Infinite repulsion and resonating singlets on a graph of eight sites and twelve bonds

N electrons, at most one to a site, have the one-particle Hamiltonian T for each spin. Enclose the lowest eigenvalue E₀ for
  (a) T = (−c₁†c₂ − c₁†c₃ − c₁†c₄ − c₂†c₃ − c₂†c₄ − c₃†c₄ − c₃†c₇ − c₃†c₈ − c₅†c₆ − c₅†c₇ − c₆†c₇ − c₇†c₈ + h.c.) − 2c₃†c₃ − 2c₇†c₇; N = 6
  (b) T = (−4c₁†c₂ − 2c₁†c₃ − 4c₁†c₄ − 2c₂†c₃ − 4c₂†c₄ − 2c₃†c₄ − c₃†c₇ − c₃†c₈ − 2c₅†c₆ − c₅†c₇ − 2c₆†c₇ − c₇†c₈ + h.c.) − 6c₁†c₁ − 6c₂†c₂ − 2c₃†c₃ − 5c₄†c₄ − 6c₆†c₆ − 2c₇†c₇ + c₈†c₈; N = 6
  (c) T = (−c₁†c₂ − c₁†c₃ − c₁†c₄ − c₂†c₃ − c₂†c₄ − c₃†c₄ − c₃†c₇ − c₃†c₈ − c₅†c₆ − c₅†c₇ − c₆†c₇ − c₇†c₈ + h.c.) + c₁†c₁ + c₂†c₂ − c₃†c₃ + c₆†c₆ − 2c₇†c₇; N = 6

Bounds are rounded outwards (lower ones down, upper ones up). Percentages come from the rounded numbers as printed.

(a) Let P remove double occupancy, so that the Hamiltonian is H = PTP, summed over spins. For b = Σ vᵢcᵢ, the positive operator bPb†, summed over spins, acts as 2Σ vᵢ²(1 − nᵢ) minus the cross terms of b†b (Brandt and Giesekus). With b = c₁ + c₂ + c₃ + c₄, c₅ + c₆ + c₇, c₃ + c₇ + c₈, the vᵢ² add to (1, 1, 2, 1, 1, 1, 2, 1), and
  H = Σ bPb† − 20 + 2n₁ + 2n₂ + 2n₃ + 2n₄ + 2n₅ + 2n₆ + 2n₇ + 2n₈.
Filling the six sites with the smallest coefficients gives E₀ ≥ −20 + 12 = −8.

Apply every b† of both spins to the vacuum, and then P. Each Pb† annihilates the result, since Pb†P = Pb† and b†² = 0. Up to a common factor, each b†↑b†↓ places one singlet (i,j) = (c†ᵢ↑c†ⱼ↓ + c†ⱼ↑c†ᵢ↓)/√2 with amplitude vᵢvⱼ. Two coverings of the same sites form loops together, and overlap by (−½)^(N/2 − loops). Each row collects the coverings with the same empty sites:
empty sites | state | squared norm
1, 2 | (3,4)(5,6)(7,8) | 1
1, 3 | (2,4)(5,6)(7,8) | 1
1, 4 | (2,3)(5,6)(7,8) | 1
1, 5 | (2,4)(3,8)(6,7) | 1
1, 6 | (2,4)(3,8)(5,7) | 1
1, 7 | (2,4)(3,8)(5,6) | 1
1, 8 | (2,4)(3,7)(5,6) | 1
2, 3 | (1,4)(5,6)(7,8) | 1
2, 4 | (1,3)(5,6)(7,8) | 1
2, 5 | (1,4)(3,8)(6,7) | 1
2, 6 | (1,4)(3,8)(5,7) | 1
2, 7 | (1,4)(3,8)(5,6) | 1
2, 8 | (1,4)(3,7)(5,6) | 1
3, 4 | (1,2)(5,6)(7,8) | 1
4, 5 | (1,2)(3,8)(6,7) | 1
4, 6 | (1,2)(3,8)(5,7) | 1
4, 7 | (1,2)(3,8)(5,6) | 1
4, 8 | (1,2)(3,7)(5,6) | 1
This state is not zero, the squares vanish on it, and it leaves only the costliest sites empty. The bounds meet, so E₀ = −8.

(b) With b = 2c₁ + 2c₂ + c₃ + 2c₄, c₅ + 2c₆ + c₇, c₃ + c₇ + c₈, the vᵢ² add to (4, 4, 2, 4, 1, 4, 2, 1), and
  H = Σ bPb† − 44 + 2n₁ + 2n₂ + 2n₃ + 3n₄ + 2n₅ + 2n₆ + 2n₇ + 3n₈.
Filling the six sites with the smallest coefficients gives E₀ ≥ −44 + 12 = −32.

The projected product has the parts
empty sites | state | squared norm
1, 2 | 4(3,4)(5,6)(7,8) | 16
1, 3 | 8(2,4)(5,6)(7,8) | 64
1, 4 | 4(2,3)(5,6)(7,8) | 16
1, 5 | 8(2,4)(3,8)(6,7) | 64
1, 6 | 4(2,4)(3,8)(5,7) | 16
1, 7 | 8(2,4)(3,8)(5,6) | 64
1, 8 | 8(2,4)(3,7)(5,6) | 64
2, 3 | 8(1,4)(5,6)(7,8) | 64
2, 4 | 4(1,3)(5,6)(7,8) | 16
2, 5 | 8(1,4)(3,8)(6,7) | 64
2, 6 | 4(1,4)(3,8)(5,7) | 16
2, 7 | 8(1,4)(3,8)(5,6) | 64
2, 8 | 8(1,4)(3,7)(5,6) | 64
3, 4 | 8(1,2)(5,6)(7,8) | 64
4, 5 | 8(1,2)(3,8)(6,7) | 64
4, 6 | 4(1,2)(3,8)(5,7) | 16
4, 7 | 8(1,2)(3,8)(5,6) | 64
4, 8 | 8(1,2)(3,7)(5,6) | 64
The squares vanish on this state. Its energy is the rest of H with every nᵢ = 1, less the empty sites' coefficients averaged by these norms: ⟨H⟩ = −26 − (432·4 + 368·5 + 64·6)/864 = −1651/54 ≤ −30.5740.

Hence −32 ≤ E₀ ≤ −30.5740, a gap of 40% of the trial energy's depth below the best single configuration (at −27). Numerically (uncertified) E₀ ≈ −30.6899, so the lower bound has 92% of the slack.

(c) With b = c₁ + c₂ + c₃ + c₄, c₅ + c₆ + c₇, c₃ + c₇ + c₈, the vᵢ² add to (1, 1, 2, 1, 1, 1, 2, 1), and
  H = Σ bPb† − 20 + 3n₁ + 3n₂ + 3n₃ + 2n₄ + 2n₅ + 3n₆ + 2n₇ + 2n₈.
Filling the six sites with the smallest coefficients gives E₀ ≥ −20 + 14 = −6.

The projected product has the parts
empty sites | state | squared norm
1, 2 | (3,4)(5,6)(7,8) | 1
1, 3 | (2,4)(5,6)(7,8) | 1
1, 4 | (2,3)(5,6)(7,8) | 1
1, 5 | (2,4)(3,8)(6,7) | 1
1, 6 | (2,4)(3,8)(5,7) | 1
1, 7 | (2,4)(3,8)(5,6) | 1
1, 8 | (2,4)(3,7)(5,6) | 1
2, 3 | (1,4)(5,6)(7,8) | 1
2, 4 | (1,3)(5,6)(7,8) | 1
2, 5 | (1,4)(3,8)(6,7) | 1
2, 6 | (1,4)(3,8)(5,7) | 1
2, 7 | (1,4)(3,8)(5,6) | 1
2, 8 | (1,4)(3,7)(5,6) | 1
3, 4 | (1,2)(5,6)(7,8) | 1
4, 5 | (1,2)(3,8)(6,7) | 1
4, 6 | (1,2)(3,8)(5,7) | 1
4, 7 | (1,2)(3,8)(5,6) | 1
4, 8 | (1,2)(3,7)(5,6) | 1
So ⟨H⟩ = 0 − (5·6 + 10·5 + 3·4)/18 = −46/9 ≤ −5.1111.

Hence −6 ≤ E₀ ≤ −5.1111, a gap of 29% of the trial energy's depth below the best single configuration (at −2). Numerically E₀ ≈ −5.2572, so the lower bound has 84% of the slack.